Free energy of a spin-1/2 Heisenberg cluster on a 3×4 square grid

Quantum spins a, b, c, d, e, f, g, h, i, j, k, l of size 1/2 have H = ΣJ S·S′ = 2 (a·b + a·e + b·c + c·d + d·h + e·i + f·g + h·l + i·j + j·k + k·l) + b·f + c·g + e·f + f·j + g·h + g·k. With ħ and Boltzmann's constant 1, bound F = −T ln Z at T = 1.

Bounds are rounded outwards (lower ones down, upper ones up), and the gaps between them come from the printed numbers.

There are 2¹² = 4096 states. With X = S(S + 1) = 3/4, the means mₙ of Hⁿ over them are m₁ = 0, m₂ = ΣJ²XX′/3 = (11×4×(3/4)² + 6×(3/4)²)/3 = 75/8 and, with no triangles, m₃ = −ΣJ³XX′/6 = −(11×8×(3/4)² + 6×(3/4)²)/6 = −141/16. Exact integer traces give the next ones as 7803/32, −5595/8, 2662185/256, −27632283/512.

Adding angular momenta, 2 b·(a + c) ≥ −2, 2 e·(a + i) ≥ −2, f·(b + e + j) ≥ −5/4, 2 d·(c + h) ≥ −2, g·(c + h + k) ≥ −5/4, 2 f·g ≥ −3/2, 2 l·(h + k) ≥ −2 and 2 j·(i + k) ≥ −2, so H ≥ −14. Parallel spins give the ceiling 7.

Z/4096 is the mean over the spectrum of φ(x) = exp(−x), whose derivatives alternate in sign. A Gauss, Radau or Lobatto rule replaces the spectrum by a few weighted nodes with the same first K moments. It fixes none, one or both of those two ends as nodes, and the others are the roots of an orthogonal polynomial. By Hermite's remainder it overestimates Z if it has a node at −14, and otherwise underestimates it.
K = 2: Radau gives (75/1643) φ(−14) + 0.9544 φ(75/112) ≈ 54897 + 0.5, so F ≥ −19.231.
   Radau gives (392/467) φ(−75/56) + (75/467) φ(7) ≈ 3.2034 + 0.0001, so F ≤ −9.482.
K = 3: Lobatto gives 0.0174226 φ(−14) + 0.8682 φ(−0.6410) + 0.1144 φ(7) ≈ 20952 + 2 + 0.0001, so F ≥ −18.268.
   Gauss, from the roots of 200x² + 188x − 1875, gives 0.4241 φ(−3.568) + 0.5759 φ(2.628) ≈ 15.03 + 0.04, so F ≤ −11.030.
K = 4: Radau, from the roots of 69386x² − 22985x − 591426, gives 0.004431 φ(−14) + 0.5154 φ(−2.759) + 0.4802 φ(3.090) ≈ 5329 + 8 + 0.02, so F ≥ −16.901.
   Radau, from the roots of 18482x² + 61477x − 114201, gives 0.2678 φ(−4.654) + 0.6838 φ(1.328) + 0.04835 φ(7) ≈ 28.12 + 0.18 + 4×10⁻⁵, so F ≤ −11.660.
K = 5: Lobatto, from the roots of x² + 1.9980x − 7.0305, gives 0.001920 φ(−14) + 0.3515 φ(−3.832) + 0.6102 φ(1.834) + 0.03637 φ(7) ≈ 2309 + 16 + 0.1 + 3×10⁻⁵, so F ≥ −16.070.
   Gauss, from the roots of x³ + 2.6244x² − 23.543x − 15.791, gives 0.12268 φ(−6.073) + 0.60126 φ(−0.6365) + 0.27606 φ(4.085) ≈ 53.24 + 1.14 + 0.005, so F ≤ −12.313.
K = 6: Radau, from the roots of x³ + 0.80821x² − 22.941x − 0.31061, gives 0.0006827 φ(−14) + 0.18312 φ(−5.2046) + 0.5961 φ(−0.01353) + 0.2201 φ(4.410) ≈ 821.0 + 33.3 + 0.6 + 0.003, so F ≥ −15.069.
   Radau, from the roots of x³ + 5.80929x² − 12.9491x − 35.4708, gives 0.0694449 φ(−6.93876) + 0.49252 φ(−1.7657) + 0.4177 φ(2.895) + 0.02029 φ(7) ≈ 71.632 + 2.879 + 0.023 + 2×10⁻⁵, so F ≤ −12.629.

Twenty traces took 33 s. Gaps are relative to −T ln 4096 − F, which is 4.86 at the last row's midpoint, and some odd K are skipped.
K | F ≥ | F ≤ | gap
6 | −15.069 | −12.629 | 50%
7 | −14.411 | −12.887 | 31%
8 | −13.822 | −13.020 | 17%
9 | −13.486 | −13.101 | 7.9%
10 | −13.305 | −13.142 | 3.4%
12 | −13.192 | −13.169 | 0.47%
14 | −13.1755 | −13.1734 | 0.043%
16 | −13.17390 | −13.17376 | 0.0029%
18 | −13.1737960 | −13.1737883 | 0.00016%
19 | −13.1737914 | −13.1737896 | 3.7×10⁻⁵%
For the lower bound at K = 6, the bond-by-bond floor −21 gives −19.375, and the floor −11.43 from a certified diagonalization gives −13.938.

The susceptibility has χT = tr M²e^(−H/T)/Z, with M = ΣSᶻ. The same rules bound that trace, on the spectrum weighted by M², and it is divided by the opposite bound on Z. The mean of M² over all states is ΣX/3 = 3, that of M²H is (2/9)ΣJXX′ = 7/2, and higher powers of H give 241/8, 1103/16, 725, 111489/64. With K = 12:
T | F ≥ | F ≤ | χT ≥ | χT ≤
4 | −34.518 | −34.517 | 2.195 | 2.196
2 | −19.191 | −19.190 | 1.560 | 1.561
1 | −13.20 | −13.16 | 0.77 | 0.82
1/2 | −12.48 | −11.54 | 0.03 | 3.76
1/4 | −13.23 | −11.00 | 4×10⁻⁶ | no useful bound